Four polarized electrons on a sphere around a monopole

Four polarized electrons move on a continuous sphere of radius R = 1.5 bohr, pierced evenly by seven flux quanta (all Landau levels, no Zeeman term). In units of R and ħ²/mR², and with kinetic momenta π, H = Σ½πᵢ² + ΣV over six pairs, with V = 1.5/r along the chord r. E is the lowest level with L = 0.

Bounds are rounded outwards (lower ones down, upper ones up). Gaps come from the printed numbers.

Shells l = 7/2, 9/2, 11/2, 13/2, … have energies 1.75, 6.25, 11.75, 18.25, … This symmetry first occurs in the configuration (7/2)⁴, and has 1, 1, 4, 1, 1, 3, 2, … multiplets at kinetic energies 7, 11.5, 16, 17, 20.5, 21.5, 25, … So r ≤ 2 gives E ≥ 7 + 6 × 0.75 = 11.5.

In Legendre polynomials 1/r = ΣPₖ and r = 4/3 − (4/5)P₁ − (4/21)P₂ − (4/45)P₃ − (4/77)P₄ − … By exchange symmetry and angular momentum J, that state and the first of some other symmetries have these numbers of pairs.
pair | J | ⟨1/r⟩ = ⟨P₀⟩ + ⟨P₁⟩ + … | ⟨r⟩ | L = 0 | L = 5 | L = 6 | L = 8
(7/2)², antisymmetric | 0 | 1 − 7/9 + 7/15 − 7/33 + 7/99 + … = 8/15 | 32/17 | 3/2 | 0 | 1/2 | 0
(7/2)², antisymmetric | 2 | 1 − 17/27 + 49/225 − 1/99 − 7/297 + … ≈ 0.56218 | 1.7974 | 5/6 | 8/7 | 5/6 | 10/21
(7/2)², antisymmetric | 4 | 1 − 23/81 − 7/45 + 101/1089 + 7/891 + … ≈ 0.65303 | 1.5817 | 3/2 | 192/77 | 3/2 | 129/77
(7/2)², antisymmetric | 6 | 1 + 7/27 − 7/45 − 119/1089 − 7/297 + … ≈ 0.96878 | 1.1666 | 13/6 | 26/11 | 19/6 | 127/33
For L = 0, first order is 7 + 1.5 × (0.8000 + 0.4685 + 0.9795 + 2.0990), so E ≤ 13.521. Bazley's V ≥ Π(ΠV⁻¹Π)⁻¹Π, with Π projecting on this configuration, puts 1/⟨r⟩ for ⟨1/r⟩, giving 7 + 1.5 × (0.7969 + 0.4636 + 0.9483 + 1.8572) ≈ 13.099, but the untouched levels start at 11.5, so only that much is proved.

Projecting V + c on all products under a kinetic cut leaves the others above cut − 6c. For example 1/(V + 3) ≈ 0.234 − 0.0531P₁ − 0.0339P₂ − 0.0236P₃ − … Against Rayleigh–Ritz there, relative to the Coulomb shift 6.46:
cut | multiplets | c | lower | upper | gap | time
16 | 2 | 0.4 | 13.349 | 13.496 | 2.3% | 50 ms
25 | 11 | 1.9 | 13.440 | 13.466 | 0.40% | 0.49 s
31.5 | 26 | 3 | 13.449 | 13.464 | 0.23% | 11 s (with set-up for all rows)
At the last cut c = 0 would give 13.437. Altogether 13.449 ≤ E ≤ 13.464. In the trial state's main configurations, the projected (and trial) state has weight 0.993 (0.992) in (7/2)⁴, 0.004 (0.005) in (7/2)³(9/2) and 0.002 (0.002) in (7/2)²(9/2)², and its pairs average P₁ ≈ −0.263 (−0.263), P₂ ≈ 0.034 (0.033) and P₃ ≈ −0.074 (−0.074).

The same method encloses those other symmetries' lowest levels.
symmetry | first in | first order | lowest level | against E
L = 5 | (7/2)⁴ | 7 + 1.5 × (0.6425 + 1.6283 + 2.2898) ≈ 13.841 | [13.720, 13.737] | 0.256 to 0.288 above
L = 6 | (7/2)⁴ | 7 + 1.5 × (0.2667 + 0.4685 + 0.9795 + 3.0678) ≈ 14.174 | [14.016, 14.037] | 0.552 to 0.588 above
L = 8 | (7/2)⁴ | 7 + 1.5 × (0.2677 + 1.0940 + 3.7283) ≈ 14.635 | [14.420, 14.444] | 0.956 to 0.995 above